Which solvable potential comes closest to a sum of two powers?

In the continuum in three dimensions, H = −∇² + V(r) (ħ = 1, mass ½), with V(r) = r^(2/3) − 0.2/r^(2/3). With n radial nodes, bound the levels (n = 0, ℓ = 0), (n = 0, ℓ = 2), (n = 1, ℓ = 1) and (n = 2, ℓ = 0) by pointwise comparison with solvable potentials. Errors, in brackets, are relative to the kinetic energy.

Bounds are rounded outwards (lower ones down, upper ones up). Errors and the gap come from the printed numbers.

Let U be V plus the centrifugal term. If U − W ≥ c everywhere, min–max puts each level above c plus W's level, and U − W ≤ c puts it below. Each c is proved in interval arithmetic, for rounded parameters. Only some of the forms tried are listed. On each side the last is the best, leaving aside any that barely improves on a simpler one. Errors are measured from the middle of the node count's interval.

For n = 0, ℓ = 0, U = r^(2/3) − 0.2/r^(2/3), and a validated node count gives 1.8716 < E < 1.8717, with a kinetic energy near 0.544.
- The Coulomb form, W = s(s − 1)/r² − b/r, has the level −b²/(2n + 2s)². With s = 1 and b = 1.38: W = −1.38/r and U − W ≥ 2.0766, tightest at r ≈ 1.4. Adding −(1.38/2)² ≈ −0.4761 gives E ≥ 1.600 (50%).
- The Pöschl–Teller form, W = α²s(s − 1)/sinh²(αr) − α²b(b + 1) sech²(αr), has the level −α²(b − s − 2n)² if b > s + 2n. With α = 0.42, s = 0.9 and b = 2.86: W = −0.015876/sinh²(0.42r) − 1.94738544 sech²(0.42r) and U − W ≥ 2.5001, tightest at r ≈ 0.66 and 2.4. Adding −(0.42·1.96)² ≈ −0.6777 gives E ≥ 1.822 (9.1%).
- From below, the search found no gain from moving s away from 1 in the Coulomb form.
- The oscillator form, W = s(s − 1)/r² + b²r², has the level b(4n + 2s + 1). With s = 1 and b = 0.381: W = 0.145161r² and U − W ≤ 0.8809, tightest at r ≈ 2.0. Adding 0.381·3 ≈ 1.1430 gives E ≤ 2.024 (28%).
- The trigonometric Rosen–Morse form, W = s(s − 1)α²/sin²(αr) − bα cot(αr), has the level −b²/(2n + 2s)² + α²(n + s)² inside a wall at π/α. With α = 0.58, s = 1.31 and b = 1.51: W = 0.13661204/sin²(0.58r) − 0.8758 cot(0.58r) and U − W ≤ 1.7035, tightest at r ≈ 0.76 and 2.7. Adding 0.7598² − (1.51/2.62)² ≈ 0.2451 gives E ≤ 1.949 (14%).
- From above, the search found no gain from moving s away from 1 in the oscillator form.
The gap is 23%. This is how far the two best curves lie from U:
r | 0.46 | 0.98 | 1.8 | 2.8 | 3.9
probability inside r | 2% | 15% | 52% | 86% | 98%
Pöschl–Teller, below | 0.057 | 0.024 | 0.020 | 0.011 | 0.173
trigonometric Rosen–Morse, above | 0.204 | 0.020 | 0.032 | 0.001 | 0.261

For n = 0, ℓ = 2, U = r^(2/3) − 0.2/r^(2/3) + 6/r², and a validated node count gives 3.11039 < E < 3.11040, with a kinetic energy near 0.822.
- Coulomb, with s = 3 and b = 5.35: W = 6/r² − 5.35/r and U − W ≥ 3.7461, tightest at r ≈ 3.4. Adding −(5.35/6)² ≈ −0.7951 gives E ≥ 2.951 (19%).
- Pöschl–Teller, with α = 0.17, s = 2.72 and b = 9.75: W = 0.13520576/sinh²(0.17r) − 3.02908125 sech²(0.17r) and U − W ≥ 4.52981, tightest at r ≈ 2.4 and 4.8. Adding −(0.17·7.03)² ≈ −1.42826 gives E ≥ 3.1015 (1.1%).
- Oscillator, with s = 3 and b = 0.24: W = 6/r² + 0.0576r² and U − W ≤ 1.5214, tightest at r ≈ 3.8. Adding 0.24·7 ≈ 1.6800 gives E ≤ 3.202 (11%).
- Trigonometric Rosen–Morse, with α = 0.26, s = 3.76 and b = 5.79: W = 0.70152576/sin²(0.26r) − 1.5054 cot(0.26r) and U − W ≤ 2.7594, tightest at r ≈ 2.4 and 4.7. Adding 0.9776² − (5.79/7.52)² ≈ 0.3629 gives E ≤ 3.123 (1.5%).

For n = 1, ℓ = 1, U = r^(2/3) − 0.2/r^(2/3) + 2/r², and a validated node count gives 3.4293 < E < 3.4294, with a kinetic energy near 0.901.
- Coulomb, with s = 2 and b = 5.3: W = 2/r² − 5.3/r and U − W ≥ 3.7314, tightest at r ≈ 3.4. Adding −(5.3/6)² ≈ −0.7803 gives E ≥ 2.951 (53%).
- Pöschl–Teller, with α = 0.18, s = 1.79 and b = 9.57: W = 0.04581684/sinh²(0.18r) − 3.27741876 sech²(0.18r) and U − W ≥ 4.481, tightest at r ≈ 1.5 and 5.6. Adding −(0.18·5.78)² ≈ −1.0824 gives E ≥ 3.398 (3.5%).
- Oscillator, with s = 2 and b = 0.211: W = 2/r² + 0.044521r² and U − W ≤ 1.7516, tightest at r ≈ 4.6. Adding 0.211·9 ≈ 1.8990 gives E ≤ 3.651 (25%).
- Trigonometric Rosen–Morse, with α = 0.27, s = 2.8 and b = 5.05: W = 0.367416/sin²(0.27r) − 1.3635 cot(0.27r) and U − W ≤ 2.8655, tightest at r ≈ 1.6 and 5.6. Adding 1.026² − (5.05/7.6)² ≈ 0.6112 gives E ≤ 3.477 (5.3%).

For n = 2, ℓ = 0, U = r^(2/3) − 0.2/r^(2/3), and a validated node count gives 3.7465 < E < 3.7466, with a kinetic energy near 0.981.
- Pöschl–Teller, with α = 0.2, s = 0.86 and b = 9.07: W = −0.004816/sinh²(0.2r) − 3.653396 sech²(0.2r) and U − W ≥ 4.3578, tightest at r ≈ 0.66 and 6.0. Adding −(0.2·4.21)² ≈ −0.7090 gives E ≥ 3.648 (10%).
- Oscillator, with s = 1 and b = 0.191: W = 0.036481r² and U − W ≤ 1.9494, tightest at r ≈ 5.3. Adding 0.191·11 ≈ 2.1010 gives E ≤ 4.051 (31%).
- Trigonometric Rosen–Morse, with α = 0.29, s = 1.82 and b = 3.77: W = 0.12551084/sin²(0.29r) − 1.0933 cot(0.29r) and U − W ≤ 2.9323, tightest at r ≈ 0.96 and 6.4. Adding 1.1078² − (3.77/7.64)² ≈ 0.98372 gives E ≤ 3.917 (17%).

By these comparisons, the step from (n = 0, ℓ = 2) up to (n = 1, ℓ = 1) is between 0.27 and 0.38, which proves their order.